Local energies for the spin-1/2 XXZ model on a graph of six sites and ten bonds

The bonds ⟨ij⟩ are 1–2, 1–3, 2–4, 2–5, 3–4, 3–5, 3–6, 4–5, 4–6, 5–6. H = Σ J [Δ SᵢᶻSⱼᶻ − SᵢˣSⱼˣ − SᵢʸSⱼʸ], in the sector whose total Sᶻ is N below its maximum. Enclose the lowest eigenvalue E₀ for
  (a) N = 3; J = 16 on 3–4, 3–5, 4 on 1–2, 3–6, 4–5 and 8 elsewhere; Δ = 1
  (b) N = 3; J = 8 on 1–2, 1–3, 4 on 2–4, 2–5, 4–5 and 16 elsewhere; Δ = 1

Bounds are rounded outwards (lower ones down, upper ones up). Percentages come from the rounded numbers as printed.

(a) No off-diagonal element is positive, so by Perron–Frobenius some ground state is nonnegative and has every symmetry. Up to the site permutation (4 5), and flipping all spins, the amplitudes (with their weights) are ψ₁ on ↓↓↓↑↑↑ (2), ψ₂ on ↓↓↑↓↑↑ (4), ψ₃ on ↓↓↑↑↑↓ (2), ψ₄ on ↓↑↓↓↑↑ (4), ψ₅ on ↓↑↓↑↑↓ (2), ψ₆ on ↓↑↑↓↓↑ (2), ψ₇ on ↓↑↑↓↑↓ (4). The weight w counts the configurations that share an amplitude. H is symmetric for the squared norm Σ wψ², and ⟨H⟩ = Σ wψ(Hψ)/Σ wψ². On the amplitudes, H acts as
  (Hψ)₁ = −5ψ₁ − 16ψ₂ − 2ψ₃ − 8ψ₄
  (Hψ)₂ = −8ψ₁ − 3ψ₂ − 4ψ₃ − 4ψ₆ − 4ψ₇
  (Hψ)₃ = −2ψ₁ − 8ψ₂ − ψ₃ − 4ψ₆ − 8ψ₇
  (Hψ)₄ = −4ψ₁ − 3ψ₄ − 4ψ₅ − 8ψ₆ − 4ψ₇
  (Hψ)₅ = −8ψ₄ − 5ψ₅ − 2ψ₆ − 16ψ₇
  (Hψ)₆ = −8ψ₂ − 4ψ₃ − 16ψ₄ − 2ψ₅ − 17ψ₆ − 8ψ₇
  (Hψ)₇ = −4ψ₂ − 4ψ₃ − 4ψ₄ − 8ψ₅ − 4ψ₆ − 7ψ₇
The row sums are −31, −23, −23, −23, −31, −55, −31, so E₀ ≥ −55 (Gershgorin).

For any positive ψ, the lowest level is a weighted average of the entry-by-entry ratios Hψ/ψ, as the overlap of ψ with that nonnegative ground state shows. So the least ratio is a lower bound (Barta), while ⟨H⟩ is an upper bound. ψ = (2, 2, 2, 3, 3, 6, 3) gives Hψ = (−70, −66, −70, −89, −99, −204, −97), with ratios of about −35, −33, −35, −29.67, −33, −34, −32.33. The least gives E₀ ≥ −35, and ⟨H⟩ = (−280 − 528 − 280 − 1068 − 594 − 2448 − 1164)/(8 + 16 + 8 + 36 + 18 + 72 + 36) = −3181/97 ≤ −32.7938.

ψ = (7, 6, 6, 8, 8, 17, 8) gives Hψ = (−207, −198, −200, −252, −266, −569, −268), with ratios of about −29.57, −33, −33.33, −31.5, −33.25, −33.47, −33.5. The least gives E₀ ≥ −67/2 = −33.5, and ⟨H⟩ = (−2898 − 4752 − 2400 − 8064 − 4256 − 19346 − 8576)/(98 + 144 + 72 + 256 + 128 + 578 + 256) ≤ −32.8276.

ψ = (21, 20, 21, 26, 28, 59, 28) gives Hψ = (−675, −660, −683, −858, −914, −1943, −924), with ratios of about −32.14, −33, −32.52, −33, −32.64, −32.93, −33. The least gives E₀ ≥ −33, and ⟨H⟩ = (−28350 − 52800 − 28686 − 89232 − 51184 − 229274 − 103488)/(882 + 1600 + 882 + 2704 + 1568 + 6962 + 3136) ≤ −32.8754.

Hence −33 ≤ E₀ ≤ −32.8754, a gap of 0.78% of the trial energy's depth below the best unsymmetrized configuration (at −17). Numerically (uncertified) E₀ ≈ −32.8770, so the lower bound has 99% of the slack.

(b) Now
  (Hψ)₁ = −ψ₁ − 16ψ₂ − 8ψ₃ − 4ψ₄
  (Hψ)₂ = −8ψ₁ + ψ₂ − 8ψ₃ − 2ψ₆ − 4ψ₇
  (Hψ)₃ = −8ψ₁ − 16ψ₂ − 5ψ₃ − 4ψ₆ − 4ψ₇
  (Hψ)₄ = −2ψ₁ − 7ψ₄ − 8ψ₅ − 8ψ₆ − 12ψ₇
  (Hψ)₅ = −16ψ₄ − 9ψ₅ − 4ψ₆ − 16ψ₇
  (Hψ)₆ = −4ψ₂ − 4ψ₃ − 16ψ₄ − 4ψ₅ − 17ψ₆ − 16ψ₇
  (Hψ)₇ = −4ψ₂ − 2ψ₃ − 12ψ₄ − 8ψ₅ − 8ψ₆ − 11ψ₇
The row sums are −29, −21, −37, −37, −45, −61, −45, so E₀ ≥ −61.

ψ = (1, 1, 2, 2, 2, 3, 2) gives Hψ = (−41, −37, −54, −80, −94, −135, −94), with ratios −41, −37, −27, −40, −47, −45, −47. The least gives E₀ ≥ −47, and ⟨H⟩ = (−82 − 148 − 216 − 640 − 376 − 810 − 752)/(2 + 4 + 8 + 16 + 8 + 18 + 16) = −42.

ψ = (3, 3, 5, 9, 11, 14, 10) gives Hψ = (−127, −129, −193, −389, −459, −618, −440), with ratios of about −42.33, −43, −38.6, −43.22, −41.73, −44.14, −44. The least gives E₀ ≥ −309/7 ≥ −44.1429, and ⟨H⟩ = (−762 − 1548 − 1930 − 14004 − 10098 − 17304 − 17600)/(18 + 36 + 50 + 324 + 242 + 392 + 400) ≤ −43.2599.

ψ = (18, 18, 28, 56, 66, 89, 63) gives Hψ = (−754, −780, −1180, −2424, −2854, −3865, −2733), with ratios of about −41.89, −43.33, −42.14, −43.29, −43.24, −43.43, −43.38. The least gives E₀ ≥ −3865/89 ≥ −43.4270, and ⟨H⟩ = (−27144 − 56160 − 66080 − 542976 − 376728 − 687970 − 688716)/(648 + 1296 + 1568 + 12544 + 8712 + 15842 + 15876) ≤ −43.2987.

Hence −43.4270 ≤ E₀ ≤ −43.2987, a gap of 0.49% of the trial energy's depth below the best unsymmetrized configuration (at −17). Numerically E₀ ≈ −43.3011, so the lower bound has 98% of the slack.